Ground state of 10 particles with the logarithmic repulsion −ln r in a 2D Mexican-hat trap

10 identical classical particles move in 2 dimensions, each with the energy U = ρ⁴/4 − ρ² at distance ρ from the centre. Each of the 45 pairs adds v = −ln r, with r the straight-line distance. Enclose the lowest energy E₀ over all configurations.

Bounds are rounded outwards (lower ones down, upper ones up). Gaps come from the printed bounds.

The tangent in r² at r = 2.73 gives v ≥ −0.50431 − 0.067088r² (rounded outwards). As Σ_pairs r² ≤ 10 Σρ², each particle is left with U − 0.67088ρ² ≥ −2.7919, and E₀ ≥ −50.62. A regular 10-gon at ρ = 1.83 has the distances 1.131, 2.151, 2.961, 3.481, 3.66. Unrounded, they give v = −0.12310, −0.76607, −1.0855, −1.2473, −1.2975, with U = −0.545117, so E₀ ≤ −44.1583.

The best of 600 numerical descents (10 mirror lines), with its particles grouped by ρ, and with distances and energies from the unrounded positions:
particles | ρ | azimuths φ (°) | nearest r | ΣU | Σv within
10 | 1.829 | 0 36 72 108 144 180 216 252 288 324 | 1.13 | −5.4760 | −38.6823
The total, verified and rounded up, gives E₀ ≤ −44.1583.

Let K(x, x′) = Σ_m K_m(ρ, ρ′) cos m(φ − φ′). If each K_m is a positive semidefinite form in a few functions of ρ, then Σ_ij K, with i = j included, is a sum of squares. Subtracting it and sharing the one-body terms among the pairs gives E₀ ≥ 45 min [v − 2K(x, x′) + W(x) + W(x′)] with W = [U − K(x, x)]/9. With functions adapted to the trial configuration above, a semidefinite program picks K at sampled positions, and the minimum is then bounded rigorously on small cells, and far out by the growth of U. Its dual, the relaxed optimum, is a pair distribution that no configuration need have. The table gives its (uncertified) particle count and mean ρ. Gaps are relative to 10a|v′(a)| = 10.0, with a = 1.13 the median nearest distance.
functions for m = 0, 1, … | relaxed optimum | lower bound | gap | seconds
3 1 1 | 10 at 1.83 | −46.96 | 28% | 7.1
3 2 1 1 1 | 10 at 1.83 | −44.743 | 5.8% | 8.4
4 3 2 2 2 1 1 1 | 10 at 1.83 | −44.1800 | 0.22% | 11
6 4 4 3 3 3 2 2 1 1 1 | 10 at 1.83 | −44.1607 | 0.024% | 11

A harmonic costs nothing on a thin ring where its own sum vanishes. On the trial's largest row, the unrounded angles give Σ_ij cos m(φ − φ′) = 0, 0, 0, 0, 0, 0, 0, 0, 0, 100 for m = 1 to 10. Most of the best kernel's gap of 0.0024 is lost in passing from sampled positions to whole cells.

In all, −44.1607 ≤ E₀ ≤ −44.1583, a gap of 0.024% against the tangent's 65%.